Order of two Bloch levels at Γ in a rectangular lattice with plane group p2mg

A particle in the infinite continuum has H = −∇² + V, with

V = 0.2 C₁ − 0.1 C₂
C₁ = cos y
C₂ = sin x sin y

The coordinates are the phases bᵢ·r of the cell's reciprocal basis, so ∇² = ∂x² + 0.5∂y², with energies in units of ħ²b₁²/2m. Reciprocal vectors G = (h, j) have integer entries, and |G|² = h² + 0.5j².

At Bloch vector k = (0, 0), sector A is even under (x, y) → (−x + π, y), and odd under (−x, −y). Sector B is even under (−x + π, y) and (x + π, −y). Bound their lowest levels, E_A and E_B, and Δ = E_B − E_A.

Bounds are rounded outwards (lower ones down, upper ones up). Percentages, and bounds on Δ for this V, come from the printed numbers.

Term by term V ≥ −(0.2×1 + 0.1×1) = −0.3, and subdividing the cell proves V ≥ v = −0.224.

Sector A has symmetrized waves of kinetic energy 0.5, 1, 1.5, …, of which seven are needed.

function | kinetic energy t | mean square
f₁ = sin y | 0.5 | 1/2
f₂ = sin x | 1 | 1/2
f₃ = sin x cos y | 1.5 | 1/4
f₄ = sin 2y | 2 | 1/2
f₅ = sin x cos 2y | 3 | 1/4
f₆ = sin 3y | 4.5 | 1/2
f₇ = sin x cos 3y | 5.5 | 1/4

C₁f₁ = (1/2) f₄
C₂f₁ = (1/2) f₂ − (1/2) f₅
Vf₁ = −0.05 f₂ + 0.1 f₄ + 0.05 f₅
C₁f₄ = (1/2) f₁ + (1/2) f₆
C₂f₄ = (1/2) f₃ − (1/2) f₇
Vf₄ = 0.1 f₁ − 0.05 f₃ + 0.1 f₆ + 0.05 f₇

So f₁ has energy θ = 0.5, and squared couplings (after normalization) w₂ = 0.05² = 0.0025, w₄ = 0.1² = 0.01 and w₅ = 0.05²/2 = 0.00125. Orthogonal to f₁ and f₄, H ≥ t + v ≥ 1 − 0.224 = 0.776. So E = 0.4842 is a lower bound if the Schur complement of H − E on f₁ and f₄ is nonnegative. Each other function lowers that by at most the product of its couplings over t + v − E, which leaves 1/2 × [[a, b], [b, c]], with
a = 0.0158 − 0.0025/0.2918 − 0.00125/2.2918 ≥ 0.00668
c = 1.5158 − 0.00125/0.7918 − 0.01/3.7918 − 0.00125/4.7918 ≥ 1.51132
b = 0.1
As a > 0 and ac ≥ b², E_A ≥ 0.4842. From above, f₁ + u f₄ has energy (0.5 + 0.2 u + 2 u²)/(1 + u²), and u = −0.066 gives E_A ≤ 0.4934.

Sector B starts at t = 0, 0.5, 1.5, …, of which five are needed.

function | t | mean square
g₁ = 1 | 0 | 1
g₂ = cos y | 0.5 | 1/2
g₃ = sin x sin y | 1.5 | 1/4
g₄ = cos 2y | 2 | 1/2
g₅ = sin x sin 2y | 3 | 1/4

C₁g₁ = g₂
C₂g₁ = g₃
Vg₁ = 0.2 g₂ − 0.1 g₃
C₁g₂ = (1/2) g₁ + (1/2) g₄
C₂g₂ = (1/2) g₅
Vg₂ = 0.1 g₁ + 0.1 g₄ − 0.05 g₅

Here θ = 0, and w₂ = 0.2²/2 = 0.02 and w₃ = 0.1²/4 = 0.0025. Keeping g₁ and g₂, with E = −0.0395 below 1.5 − 0.224:
a = 0.0395 − 0.0025/1.3155 ≥ 0.03759
c = 0.26975 − 0.005/1.8155 − 0.000625/2.8155 ≥ 0.26677
b = 0.1
As a > 0 and ac ≥ b², E_B ≥ −0.0395. From above, g₁ + u g₂ has energy (0.2 u + 0.25 u²)/(1 + 0.5 u²), and u = −0.37 gives E_B ≤ −0.0372.

So far −0.5329 ≤ Δ ≤ −0.5214, which already puts B lower. Now let P project on a sector's n functions of least kinetic energy, listed above or not. Ritz's upper bound ignores the rest. Schur's lower bound keeps the couplings to them, but lowers V to −0.224 among them. Aronszajn's lowers W = V + 0.224 ≥ 0 to WP(PWP)⁻¹PW, and also bounds the second level, which Temple's inequality needs.

sector | n | Ritz (upper) | Schur | Aronszajn | Temple | (upper − best lower)/splitting | time
A | 1 | 0.500 | 0.483 | 0.484 | 0.453 | 3.0% | 3 ms
A | 3 | 0.4949 | 0.4865 | 0.4869 | 0.4712 | 1.5% | 3 ms
A | 7 | 0.4877715 | 0.4877685 | 0.4877686 | 0.4877425 | 0.00055% | 2 ms
B | 1 | 0.000 | −0.062 | −0.050 | −0.055 | 9.5% | 3 ms
B | 3 | −0.03874 | −0.03913 | −0.03912 | −0.04005 | 0.072% | 3 ms
B | 8 | −0.03908835 | −0.03908859 | −0.03908859 | −0.03909065 | 4.6×10⁻⁵% | 3 ms

Hence −0.52686009 ≤ Δ ≤ −0.52685695, and B is lower. Among all the levels at this k (uncertified), E_A is band 2 and E_B is band 1.

First-order perturbation theory gives Δ = −0.5. Second order gives 0.5 − 0.0025/0.5 − 0.01/1.5 − 0.00125/2.5 ≈ 0.487833 for A, which is provably too high, by about 0.012% of |Δ|. For B it gives 0 − 0.02/0.5 − 0.0025/1.5 ≈ −0.041667, which is provably too low, by about 0.49% of |Δ|.

With λV in place of V, the two unrounded second-order sums predict Δ ≈ −0.5 − 0.0295 λ².

λ | predicted | certified Δ
−1 | −0.530 | [−0.527, −0.526]
0.25 | −0.502 | [−0.502, −0.501]
0.5 | −0.507 | [−0.508, −0.507]
1 | −0.530 | [−0.527, −0.526]
2 | −0.618 | [−0.587, −0.586]
4 | −0.972 | [−0.700, −0.699]